Temple's bound for BeH₄⁷⁺ as a piece of the face-centred cubic lattice

Nuclei 1–5, of charges 4, 1, 1, 1, 1, are fixed at (0,0,1), (1,0,0), (1,1,1), (2,0,1) and (3,1,1), in units of 0.6/√2. An electron in ℝ³, at distances r₁, …, r₅ from them, has H = −½Δ − 4/r₁ − 1/r₂ − 1/r₃ − 1/r₄ − 1/r₅ in atomic units. We enclose its ground energy E from a trial function's mean ⟨H⟩ and variance σ².

Bounds are rounded outwards (lower ones down, upper ones up), and gaps come from the printed numbers. Each basis's ⟨H⟩ and Eckart's numerator are rounded up, and ρ and Eckart's denominator down.

The point group is C₁, and no two sites are equivalent. The distances, which the sums use unrounded, are
site | to 1 | to 2 | to 3 | to 4 | to 5 | others' charge/distance, summed | ⟨H⟩ in its 1s orbital
1 | 0 | 0.6 | 0.6 | 0.849 | 1.34 | 5.26 | −13.2
2 | 0.6 | 0 | 0.6 | 0.6 | 1.04 | 11.0 | −6.40
3 | 0.6 | 0.6 | 0 | 0.6 | 0.849 | 11.2 | −6.46
4 | 0.849 | 0.6 | 0.6 | 0 | 0.6 | 9.71 | −6.21
5 | 1.34 | 1.04 | 0.849 | 0.6 | 0 | 6.79 | −5.36

If ρ is at most the next level, then ⟨(H−E)(H−ρ)⟩ ≥ 0, so E ≥ ⟨H⟩ − σ²/(ρ − ⟨H⟩) once ⟨H⟩ < ρ. Birman–Schwinger with N Sturmian shells on each of the 5 sites and a bounded tail certifies these floors under the first three levels:
N | lowest | second | third | time
2 | −15.1 | −8.67 | −6.64 | 30 ms
4 | −13.8 | −8.04 | −6.18 | 50 ms
6 | −13.6 | −7.93 | −6.14 | 0.2 s
8 | −13.6 | −7.90 | −6.13 | 1.4 s
9 | −13.51 | −7.883 | −6.128 | 3.2 s
So take ρ = −7.89.

As a first trial function u, add up
3e^(−2r₁²) + 10e^(−15r₁²);
e^(−15r₂²);
e^(−15r₃²).
With T = −½Δ and V = T − H, normalized u has ⟨T⟩ = 8.06, ⟨V⟩ = 20.83, ‖Tu‖² = 211.2, 2⟨Tu,Vu⟩ = 592.9 and ⟨V²⟩ = 640.7. So ⟨H⟩ is in [−12.78, −12.77] and σ² = ‖Hu‖² − ⟨H⟩² ≈ 211.2 − 592.9 + 640.7 − 163.1, from unrounded integrals, is at most 96.0, which gives E ≥ −12.78 − 96.0/4.88 ≥ −32.5.

Now give each site Gaussians with exponents 0.4×2.5ʲ, j = 0–31 for s, 1–10 for p, 1–6 for d and 2–4 for f; the interval integrals take 9.4 s. Temple uses the Ritz vector, and Lehmann's bound is Temple's maximized over the basis, which grows in j or in angular momentum, whichever gives the smaller σ². The split is the percentage of σ² within 0.03 of a site, from 0.03 to 0.3, and beyond 0.3 (uncertified).
basis | size | ⟨H⟩ | σ² ≤ | split | Temple | Lehmann | its gap/(−E)
s, j≤3 | 20 | −12.75 | 63.9 | 39/53/8 | −25.9 | −16.9 | 31%
s, j≤6 | 35 | −13.37 | 45.7 | 85/13/2 | −21.8 | −15.6 | 17%
s, j≤10 | 55 | −13.39 | 10.3 | 86/7/7 | −15.3 | −14.6 | 9.0%
s, j≤15 | 80 | −13.393 | 2.30 | 42/28/30 | −13.82 | −13.74 | 2.6%
sp, j≤15 | 230 | −13.453 | 0.955 | 95/2/3 | −13.63 | −13.56 | 0.80%
sp, j≤20 | 255 | −13.4532 | 0.143 | 66/16/18 | −13.479 | −13.478 | 0.18%
sp, j≤25 | 280 | −13.45320 | 0.0593 | 17/39/44 | −13.4639 | −13.4625 | 0.069%
spd, j≤25 | 430 | −13.45415 | 0.0119 | 80/10/10 | −13.4563 | −13.4562 | 0.015%
spd, j≤31 | 460 | −13.454150 | 0.00315 | 24/36/40 | −13.45472 | −13.45461 | 0.0034%
spdf, j≤31 | 565 | −13.454170 | 0.00113 | 56/16/28 | −13.45438 | −13.45436 | 0.0014%
In the last row Temple's bound is 0.00113/5.56 ≈ 0.00020 under ⟨H⟩, and beats the Sturmian floor −13.51.

Raising the top exponent from 372529 to 3.6×10⁷ divides σ² by 6.7 and lifts Temple's bound by 0.15, while the unrounded ⟨H⟩ moves by 9×10⁻⁸. A missing cusp costs variance in proportion to (charge × ψ)² at the site. The best ψ has |ψ| = 4.4 at {1}, |ψ| = 0.74 at {2}, |ψ| = 0.76 at {3}, |ψ| = 0.36 at {4} and |ψ| = 0.064 at {5}, which, counting every site, predicts shares of 100%, <1%, <1%, <1% and <1%; within 0.03 of the sites, the row sp, j≤15 has 100%, <1%, <1%, <1% and <1%. In the row s, j≤6, Lehmann's vector cuts Temple's error, measured from −13.454170, 3.9-fold although only 33% of it is the wanted state; 64% is the last row's second Ritz state, at −7.86.

Leaving out some of the 565 functions moves the two unrounded bounds as follows:
left out | ⟨H⟩ rises by | Lehmann falls by
j>10 | 8.6×10⁻⁵ | 0.24
exponents up to 1 | 0.00037 | 0.00080
p | 0.0019 | 0.013
d | 0.00050 | 0.0042
f | 2.0×10⁻⁵ | 0.00025
those on {1} | 0.69 | 0.52
those on {2} | 0.0021 | 0.018
those on {3} | 0.0023 | 0.016
those on {4} | 0.00050 | 0.0022
those on {5} | 2.0×10⁻⁵ | 0.00017

With ρ = −8.67 from N = 2, Temple's last gap would be 0.00024 in place of 0.00020. Lehmann's method with two levels under ρ = −6.13 gives E ≥ −13.45432. Its floor for the second level, with the second Ritz value, puts that level in [−7.86033, −7.86007], which is [5.59384, 5.59425] above E. By Eckart's inequality, at most (⟨H⟩ − E)/(ρ − E) ≤ 0.00015/5.56 ≤ 2.7×10⁻⁵ of the last Ritz vector's squared norm lies outside the true state. Altogether −13.45432 ≤ E ≤ −13.45417.